Temple and Lehmann bounds for a Gaussian shell in the p wave

In the continuum in three dimensions, H = −∇² + V(r) (ħ = 1, mass ½), with V(r) = −10e^(−(r − 1)²). Bound the lowest level E with ℓ = 1, using N-term polynomials in r times r² e^(−1.75r) or in r² times r² e^(−0.6r²) as reduced radial functions. Errors are relative to the binding energy.

Bounds are rounded outwards (lower ones down, upper ones up). Errors and the gap come from the printed numbers.

Temple's bound, E ≥ ⟨H⟩ − σ²/(ρ − ⟨H⟩) with σ² = ⟨H²⟩ − ⟨H⟩², follows from (H − E)(H − ρ) ≥ 0. It needs a ρ above ⟨H⟩ and no higher than the rest of this sector's spectrum. Bargmann's limit on the number of levels, ∫ r max(−V, 0) dr/3 ≈ 6.057, doesn't exclude a second one, but a validated node count does, so ρ = 0. For reference, node counting gives −4.8092209 < E < −4.8092208. The tables give the N-term Ritz upper bound, that state's variance and Temple bound, and Lehmann's lower bound. Brackets give errors from the middle of the node count's interval.

For u = r² e^(−1.75r), Hu/u = 7/r − 3.0625 − 10e^(−(r − 1)²). ⟨1/r⟩ = 7/8 = 0.875 and ⟨e^(−(r − 1)²)⟩ ≈ 0.714802, so ⟨H⟩ ≈ −4.08552. The square is 49/r² − 42.875/r + 9.37890625 − 140e^(−(r − 1)²)/r + 61.25e^(−(r − 1)²) + 100e^(−2(r − 1)²), so ⟨H²⟩ ≈ 50.02083 − 37.51563 + 9.37891 − 97.26668 + 43.78161 + 60.13561 ≈ 28.5347 and σ² ≈ 11.843. Temple subtracts 11.843/4.0855 ≈ 2.899.
With u normalized and ru added, the matrices of 1, H and H² are S ≈ [[1, 1.42857], [1.42857, 2.44898]], H ≈ [[−4.08552, −5.90923], [−5.90923, −7.96938]] and G ≈ [[28.5347, 28.8637], [28.8637, 40.5168]]. From the unrounded entries, Ritz's equation is λ² + 2.67351λ − 5.78177 ≈ 0. Lehmann's bound, the best Temple bound in the span, is the root below ρ of det(G − ρH − λ(H − ρS)), here λ² − 21.9548λ − 136.878 ≈ 0.
N | Ritz | its σ² | its Temple bound | Lehmann
1 | −4.08 (15%) | 11.84 | −6.99 (45%) | −6.99 (45%)
2 | −4.08 (15%) | 11.06 | −6.80 (41%) | −5.07 (5.4%)
3 | −4.57 (5.0%) | 2.44 | −5.11 (6.3%) | −5.04 (4.8%)
4 | −4.730 (1.6%) | 3.32 | −5.44 (13%) | −5.04 (4.8%)
6 | −4.764 (0.94%) | 1.10 | −5.00 (4.0%) | −4.862 (1.1%)
8 | −4.8019 (0.15%) | 0.669 | −4.95 (2.9%) | −4.846 (0.76%)
At N = 8 (0.8 s), the Ritz state's innermost 1% of probability carries 79% of σ², and its outermost 1% carries 2%.

For u = r² e^(−0.6r²), Hu/u = 6 − 1.44r² − 10e^(−(r − 1)²). ⟨r²⟩ = 25/12 ≈ 2.08333 and ⟨e^(−(r − 1)²)⟩ ≈ 0.775006, so ⟨H⟩ ≈ −4.75006. The square is 36 − 17.28r² + 2.0736r⁴ − 120e^(−(r − 1)²) + 28.8r²e^(−(r − 1)²) + 100e^(−2(r − 1)²), so ⟨H²⟩ ≈ 36.0000 − 36.0000 + 12.6000 − 93.0007 + 38.0919 + 65.6947 ≈ 23.3859 and σ² ≈ 0.8228. Temple subtracts 0.8228/4.750 ≈ 0.1732.
Adding r²u gives S ≈ [[1, 2.08333], [2.08333, 6.07639]], H ≈ [[−4.75006, −9.47636], [−9.47636, −17.822]] and G ≈ [[23.3859, 46.718], [46.718, 96.4409]]. From the unrounded entries, Ritz's equation is λ² + 4.14745λ − 2.96387 ≈ 0. Lehmann's is λ² + 2.05008λ − 14.1448 ≈ 0.
N | Ritz | its σ² | its Temple bound | Lehmann
1 | −4.750 (1.2%) | 0.823 | −4.93 (2.5%) | −4.93 (2.5%)
2 | −4.768 (0.86%) | 0.747 | −4.93 (2.5%) | −4.93 (2.5%)
3 | −4.770 (0.82%) | 0.710 | −4.92 (2.3%) | −4.92 (2.3%)
4 | −4.794 (0.32%) | 0.328 | −4.863 (1.1%) | −4.842 (0.68%)
6 | −4.80806 (0.024%) | 0.03242 | −4.8149 (0.12%) | −4.8129 (0.077%)
8 | −4.809195 (0.00054%) | 0.000863 | −4.80938 (0.0033%) | −4.80933 (0.0023%)
At N = 8 (0.8 s), the Ritz state's innermost 1% of probability carries 9% of σ², and its outermost 1% carries 47%.

With ρ = 0, the tables give at best −4.80933 ≤ E ≤ −4.809195, a gap of 0.0028%.